Bounds on the pair-binding energy of a seven-site cluster with 11 bonds in the attractive Hubbard model

The seven sites have one orbital each, and the 11 bonds are 1–2–…–7, 1–4, 1–5, 2–6, 2–7 and 3–5. The Hamiltonian is H = −t Σ hᵢⱼ + U Σ nᵢ↑nᵢ↓, where hᵢⱼ = Σσ (c†ᵢσ cⱼσ + h.c.) hops along a bond. Here t = −1 and U = −6, so energies are in units of |t|.

E(N) is the lowest energy of this finite lattice model with N electrons and any spin. We bound Δ = E(8) + E(6) − 2E(7).

Bounds are rounded outwards (lower ones down, upper ones up). Differences and percentages come from the printed numbers.

The one-electron levels are −2.518, −1.497, −0.752, 0 (twice), 1.520 and 3.247, so seven free electrons leave an open shell, with one in the two orbitals at 0.

energy | N = 6 | N = 7 | N = 8 | second difference
free electrons | −9.534 | −9.534 | −9.534 | 0.000
least interaction energy | −18 | −18 | −24 | −6
best determinant found (upper bounds) | −20.833 | −22.329 | −27.011 | −3.186
Lanczos vector (upper bounds) | −21.734 | −23.361 | −27.978 | −2.990

The Lanczos vectors have spins 0, 1/2 and 0. To prove Δ < 0, a lower bound on E(7) must exceed the mean of its neighbours' upper bounds, −24.856. For each N we minimize ⟨H⟩ over moments for which ⟨A†B⟩ is a positive semidefinite matrix and ⟨A†(Σnᵢ − N)⟩ = 0, averaging over the symmetry (1↔3), and verify the dual solution in interval arithmetic. For N = 7 every multiplet has a member with total Sᶻ = ½, so that is fixed too. Rung 0 draws A and B from 1, cᵢσ, nᵢ, nᵢ↑nᵢ↓, cᵢ↑cᵢ↓ and the spins Sᵢ, and each later rung adds a family, all together with adjoints, spin-rotated images and i ↔ j.

rung | added | most moments | seconds | E(6) ≥ | E(7) ≥ | E(8) ≥ | Δ ≥ | Δ ≤
0 | – | 223 | 0.2 | −27.535 | −27.535 | −33.535 | −14.348 | 5.358
1 | nᵢ↓cᵢ↑ on the 7 sites | 317 | 0.2 | −22.648 | −24.700 | −28.892 | −4.818 | −0.312
2 | c†ⱼ↓cᵢ↑cᵢ↓ on the 11 bonds | 804 | 0.7 | −22.420 | −24.344 | −28.735 | −4.433 | −1.024
3 | nᵢcⱼ↑ on the 11 bonds | 1531 | 3.0 | −21.939 | −23.809 | −28.164 | −3.381 | −2.094
4 | c†c and cc on all 21 pairs (the D, Q and G conditions) | 2316 | 8.1 | −21.898 | −23.726 | −28.123 | −3.299 | −2.260
5 | c†ₖ↓cᵢ↑cᵢ↓ on the 9 pairs i, k two bonds apart | 2919 | 12 | −21.863 | −23.644 | −28.094 | −3.235 | −2.424
6 | nᵢcₖ↑ on the 9 pairs i, k two bonds apart | 3284 | 25 | −21.830 | −23.598 | −28.065 | −3.173 | −2.516

Rung 1 is the first to prove Δ < 0, so no chemical potential makes N = 7 the ground state. Moving one electron between two separate copies that hold 7 each lowers their total energy by 2.516 to 3.173. Rung 6 shows that the determinants' −3.186 is too low. The last brackets on the three energies are 0.096, 0.237 and 0.087 wide, which makes that on Δ 0.657 wide, or 22% of the trial states' |Δ|.

Rung 5 gives these bounds when it is told less about the sector. With only the mean number fixed, it admits an equal mixture of 6 and 8 electrons, so no list of operators could prove Δ < 0.

rung 5 with | E(6) ≥ | E(7) ≥ | E(8) ≥ | Δ ≥ | Δ ≤
no condition on Sᶻ | −21.863 | −25.038 | −28.094 | −3.235 | 0.364
only ⟨Σnᵢ⟩ = N | −21.866 | −25.042 | −28.097 | −3.241 | 0.372

These are some of the last rung's uncertified moments, with the symmetry-averaged trial states' in brackets.

moment | N = 6 | N = 7 | N = 8
⟨n₁⟩ | 0.486 (0.464) | 0.641 (0.415) | 0.987 (0.895)
⟨n₂⟩ | 0.878 (0.870) | 1.032 (1.152) | 1.134 (1.189)
⟨n₄⟩ | 1.290 (1.353) | 1.339 (1.459) | 1.336 (1.377)
⟨n₅⟩ | 0.984 (0.982) | 1.128 (1.241) | 1.218 (1.279)
⟨n₆⟩ | 0.765 (0.720) | 0.940 (0.965) | 1.076 (1.093)
⟨n₇⟩ | 1.111 (1.146) | 1.278 (1.352) | 1.264 (1.274)
Σ⟨nᵢ↑nᵢ↓⟩ | 2.524 (2.517) | 2.708 (2.641) | 3.515 (3.515)

Around other electron numbers, rung 4 gives:

N | E(N) ≥ | E(N) ≤ | Δ ≥ | trial Δ | Δ ≤
3 | −9.933 | −9.926 | – | – | –
4 | −15.100 | −15.005 | 2.964 | 3.303 | 3.493
5 | −17.113 | −16.781 | −3.436 | −3.177 | −2.513
6 | −21.898 | −21.734 | 2.629 | 3.326 | 3.654
7 | −23.726 | −23.361 | −3.299 | −2.990 | −2.260
8 | −28.123 | −27.978 | 2.537 | 3.233 | 3.523
9 | −29.693 | −29.362 | −3.314 | −3.116 | −2.454
10 | −33.915 | −33.862 | 3.058 | 3.391 | 3.497
11 | −34.973 | −34.971 | – | – | –